The order of the levels of a sum of inverse powers

In the continuum in three dimensions, H = −∇² + V(r) (ħ = 1, mass ½), with V(r) = −6/r + 0.5/r⁴. A level's label starts with its number of radial nodes plus one. In what order do the lowest levels come, and how short a proof does each step have?

Bounds are rounded outwards (lower ones down, upper ones up), and each staircase's heights away from the curve that it bounds, sometimes with an extra margin. Gaps between levels come from the printed numbers.

At a fixed energy ε, w = √r times the radial function obeys w″ = Qw in the variable ln r, with Q = (ℓ + ½)² + r²(V − ε). By Sturm's theorem its zeros count the sector's levels below ε, and raising Q can only remove zeros. So a staircase above Q can prove that one level is below ε, and a staircase below Q that the next is above. The table lists consecutive levels from a validated integration, with the running number of states, not counting spin. It then gives the gap to the next level, between the middles of their intervals and relative to the lower one's binding energy, a separating ε, and the fewest steps found for the two staircases, with at most 60 each and round radii.

level | E between | states | gap | ε | steps
1s | −2.975 and −2.974 | 1 | 37% | −2.2 | 7 + 5
1p | −1.879 and −1.878 | 4 | 36% | −1.5 | 8 + 8
2s | −1.204 and −1.203 | 5 | 18% | −1.05 | 17 + 10
1d | −0.9810 and −0.9809 | 10 | 10% | −0.93 | 19 + 29
2p | −0.8815 and −0.8814 | 13 | 27% | −0.76 | 14 + 12
3s | −0.6455 and −0.6454 | 14 | 13% | −0.59 | 28 + 10
1f | −0.56102 and −0.56101 | 21 | 1.3% | – | none found
2d | −0.55365 and −0.55364 | 26 | 7.8% | – | none found
3p | −0.5107 and −0.5106 | 29 | – | – | –

Two of these pairs of staircases are written out below. On a step of height ±k², let a be k times its length in ln r. Then y = w′/w becomes k(y + k tanh a)/(k + y tanh a) for +k², and k(y − k tan a)/(k + y tan a) for −k². A finite first step starts w at y = k, and the last step adds a zero if it's entered with y < −k. A wall is an infinitely high step, which starts w at zero or ends the count. Each row gives the radius where a step ends, its height (proved in interval arithmetic), a, the new y and the zeros so far. The proof itself uses unrounded a and y.

For 2s < −1.05, Q = 0.5/r² + 0.25 − 6r + 1.05r², and a staircase above Q must give at least two zeros:
r | height | a | y | zeros
0.22 | wall | – | ∞ | 0
0.35 | 9.32 | 1.417 | 3.434 | 0
0.47 | 2.37 | 0.4538 | 2.099 | 0
0.59 | −0.07 | 0.06016 | 1.409 | 0
0.7 | −1.48 | 0.2080 | 0.9262 | 0
0.83 | −2.41 | 0.2644 | 0.4354 | 0
0.99 | −3.28 | 0.3193 | −0.1512 | 0
1.2 | −4.15 | 0.3919 | −1.025 | 0
2.25 | −5.09 | 1.418 | 8.037 | 1
3.5 | −7.83 | 1.236 | −0.001682 | 1
4 | −6.91 | 0.3510 | −0.9645 | 1
4.5 | −5.46 | 0.2752 | −1.839 | 1
5 | −3.47 | 0.1963 | −2.748 | 1
5.7 | 0.19 | 0.05711 | −4.254 | 1
6.8 | 8.02 | 0.4997 | −9.618 | 1
9.8 | 42.3 | 2.377 | 7.111 | 2
∞ | wall | – | – | 2

For 1d > −1.05, Q = 0.5/r² + 6.25 − 6r + 1.05r², and a staircase below Q must give no zeros:
r | height | a | y | zeros
0.87 | 2.48 | – | 1.575 | 0
1.2 | 0.9 | 0.3051 | 1.244 | 0
1.5 | −0.17 | 0.09200 | 0.9435 | 0
1.8 | −1 | 0.1823 | 0.6467 | 0
2.15 | −1.69 | 0.2310 | 0.3052 | 0
3.9 | −2.27 | 0.8972 | −1.262 | 0
4.6 | −1.15 | 0.1770 | −1.842 | 0
5.5 | 0.89 | 0.1686 | −2.499 | 0
7.1 | 5.02 | 0.5721 | −3.168 | 0
∞ | 16.59 | – | k ≈ 4.073 | 0

For 2p < −0.76, Q = 0.5/r² + 2.25 − 6r + 0.76r², and a staircase above Q must give at least two zeros:
r | height | a | y | zeros
0.31 | wall | – | ∞ | 0
0.54 | 5.67 | 1.322 | 2.746 | 0
0.74 | 0.95 | 0.3071 | 1.651 | 0
0.94 | −0.86 | 0.2219 | 1.029 | 0
1.15 | −2.15 | 0.2957 | 0.4796 | 0
1.4 | −3.26 | 0.3552 | −0.1730 | 0
1.7 | −4.4 | 0.4073 | −1.118 | 0
3 | −5.58 | 1.342 | 10.93 | 1
4.9 | −8.85 | 1.460 | −0.4632 | 1
5.9 | −6.67 | 0.4796 | −1.992 | 1
7 | −2.49 | 0.2698 | −3.732 | 1
8.5 | 6.17 | 0.4823 | −8.011 | 1
12.5 | 46.01 | 2.616 | 7.716 | 2
∞ | wall | – | – | 2

For 3s > −0.76, Q = 0.5/r² + 0.25 − 6r + 0.76r², and a staircase below Q must give at most two zeros:
r | height | a | y | zeros
0.34 | 2.6 | – | 1.612 | 0
0.48 | −0.3 | 0.1889 | 0.9648 | 0
0.62 | −1.9 | 0.3528 | 0.3636 | 0
0.8 | −3.3 | 0.4630 | −0.4939 | 0
1 | −4.5 | 0.4734 | −1.795 | 0
1.25 | −5.8 | 0.5374 | −5.809 | 0
2.4 | −9.7 | 2.032 | 0.09749 | 1
5.8 | −11.6 | 3.005 | 0.5668 | 2
6.8 | −9 | 0.4772 | −0.8968 | 2
8.1 | −5.4 | 0.4065 | −2.275 | 2
9.8 | 1.5 | 0.2333 | −3.473 | 2
∞ | 14.4 | – | k ≈ 3.795 | 2